Relaxation rate of a kinetically constrained three-state chain

In equilibrium the sites of an infinite chain independently hold 0, 1 or 2, with probabilities 1/4, 1/2 and 1/4. Site i is redrawn at rate 1 in the surroundings 0·1, 1·0, 1·1, 2·2 and at rate 2 in the surroundings 0·0, 2·0, 2·1 (the dot is site i), and is frozen otherwise. Bound the generator's gap Δ.

All bounds are rounded outwards (lower ones down, upper ones up). The percentage width comes from the printed bounds, as does the percentage after “at least”, which is rounded down.

Minus the generator is H = Σhᵢ, where hᵢ = g(1 − average over site i), and the rate g depends on the context, which is written with a dot for that site. A site with 1 on its right is always mobile, so that string can spread to free any site, and only constants are invariant.

On 2 free sites (in parentheses) between fixed ones, the slowest blocks of H are
1(00,01,10,11,20,21,22)2: [[3,0,−2,0,−1,0,0], [0,3,0,−2,0,−1,0], [−1,0,2,0,−1,0,0], [0,−1,0,2,0,−1,0], [−1,0,−2,0,6,−2,−1], [0,−1,0,−2,−1,5,−1], [0,0,0,0,−1,−2,3]]/4, characteristic polynomial x(x − 1)²(16x² − 32x + 13)(4x² − 8x + 1), eigenvalues 0, (2 − √3)/2, (4 − √3)/4, 1 (×2), (4 + √3)/4, …
2(00,01,02,10,11,12,20,21,22)2: [[6,0,0,−4,0,0,−2,0,0], [0,6,0,0,−4,0,0,−2,0], [0,0,3,0,0,−2,0,0,−1], [−2,0,0,4,0,0,−2,0,0], [0,−2,0,0,4,0,0,−2,0], [0,0,−1,0,0,2,0,0,−1], [−2,0,0,−4,0,0,9,−2,−1], [0,−2,0,0,−4,0,−1,8,−1], [0,0,−1,0,0,−2,−1,−2,6]]/4, characteristic polynomial x(x − 1)(x − 2)²(2x² − 6x + 1)(16x³ − 64x² + 65x − 8), eigenvalues 0, 0.142, (3 − √7)/2, 1, 1.47, …

A short certificate, checked exactly, is M = 0.65{h₁,h₂} + 0.35{h₂,h₃} + {h₁,h₃} + ΣᵢΣ_P aᵢ(P) g(P) Pᵢ ≥ 0, where h = Σg(P) P, with one projector P for each context:
context | g | a₁, a₂, a₃ | g − Σa
0·0 | 2 | 0.95, 0.8, 0.09 | 0.16
0·1, 1·1 | 1 | 0.4, 0.4, 0.04 | 0.16
1·0 | 1 | 0.44, 0.35, 0.05 | 0.16
2·0 | 2 | 0.8, 0.75, 0.29 | 0.16
2·1 | 2 | 0.79, 0.77, 0.28 | 0.16
2·2 | 1 | −0.3, 0.85, 0.29 | 0.16
The anticommutators have total weight 1 at each distance up to 2, as in H², and farther terms commute and have products ≥ 0. So the translates of M add up to at most H² − 0.16H, and Δ ≥ 0.16.

Upper bounds. A test function Σₓe^(ikx)uₓ gives Δ ≤ f/S, its Dirichlet form over its variance, per site. Below, [w] is 1 where the string w occurs and 0 elsewhere. For u = [12] at k = π, f sums probability × rate × |change|² over one direction of each move that contributes: 1(2→0)0 1/32 × 1/4 × 1; 1(2→0)1 1/16 × 1/4 × 1; 1(2→1)0 1/32 × 1/2 × 1; 1(2→1)1 1/16 × 1/2 × 1; 2(1→0)2 1/32 × 1/4 × 1; 2(2→1)2 1/64 × 1/2 × 1. S is the Fourier sum of the covariances at all distances. The best few distinct bounds from each length of string, with k the best multiple of π/2 or π/3 for each u:
u | mean | covariance at distance 0, 1, … | k | S | f | Δ ≤
[0] | 1/4 | 3/16 | 0 | 3/16 | 51/256 | 17/16
[02] | 1/16 | 15/256, −1/256 | π | 17/256 | 15/256 | 15/17
[12] | 1/8 | 7/64, −1/64 | π | 9/64 | 11/128 | 11/18
[102] | 1/32 | 31/1024, −1/1024, −1/1024 | π | 31/1024 | 11/256 | 44/31
[112] | 1/16 | 15/256, −1/256, −1/256 | π | 15/256 | 17/256 | 17/15
Optimizing u on 1, 2, 3, 4, 5 sites (2, 6, 18, 54, 162 parameters, 0.2 s) gives Δ ≤ 17/16, 0.531, 0.4409, 0.4326, 0.43216 at k = 0, π, π, π, π.

Lower bounds. Let εₘ be the least nonzero level of m consecutive terms with the worst fixed boundary. Terms more than 1 apart commute, so their products are ≥ 0, and ‖h‖ ≤ 2. Squaring the block and adding its translates, as Knabe did, then gives Δ ≥ (mεₘ − 2)/(m − 1), which no length below makes positive. More flexibly, a semidefinite program makes Σᵢⱼhᵢhⱼ/(m − |i − j|) − γΣhᵢ/m + Y⊗1 − 1⊗Y ≥ 0 on the block, where Y acts on the excited states of m − 1 terms, within each class of strings that they connect. Over all translates Y cancels and only distant products are missing, so H² ≥ γH and Δ ≥ γ.
m | largest matrix | εₘ ≥ | that boundary | unknowns in Y | γ | seconds
2 | 9 | 0.1339 | 1…2 | 21 | fails (≈ −0.66) | 0.04
3 | 27 | 0.0315 | 1…2 | 294 | 0.309 | 0.2
4 | 81 | 0.0355 | 1…2 | 3159 | 0.43141 | 11
5 | 243 | 0.0357 | 1…2 | – | not run | 0.4

What mattered at m = 3. Each version of that inequality is limited by a worst block state (uncertified), whose products at distance 0, 1, … add up to about the best γ, in units of its energy. With Y = 0 it has 11, 48, 41% of its energy on successive terms, whereas Y forces equal shares.
version | % of its energy in the leading contexts | products by distance | γ
Y = 0 | 2·2: 78, 2·1: 7, 0·0: 6, 0·1: 5, the rest: 4 | 1.161, −1.674, ≈0 | none
no products beyond distance 1 | 2·2: 96, 2·1: 2, 2·0: 1, the rest: 1 | 1.026, −1.625 | none
full | 2·2: 31, 1·1: 25, 1·0: 13, 2·1: 13, the rest: 18 | 1.233, −1.140, 0.217 | 0.309

So 0.43141 ≤ Δ ≤ 0.43216, a width of 0.17% of the upper bound. The level ε₅ ≤ 0.0358, with ≈0, 1, 14, 51, 34% of its energy on successive terms, lies at least 91% below Δ: the ends put it inside the bulk gap.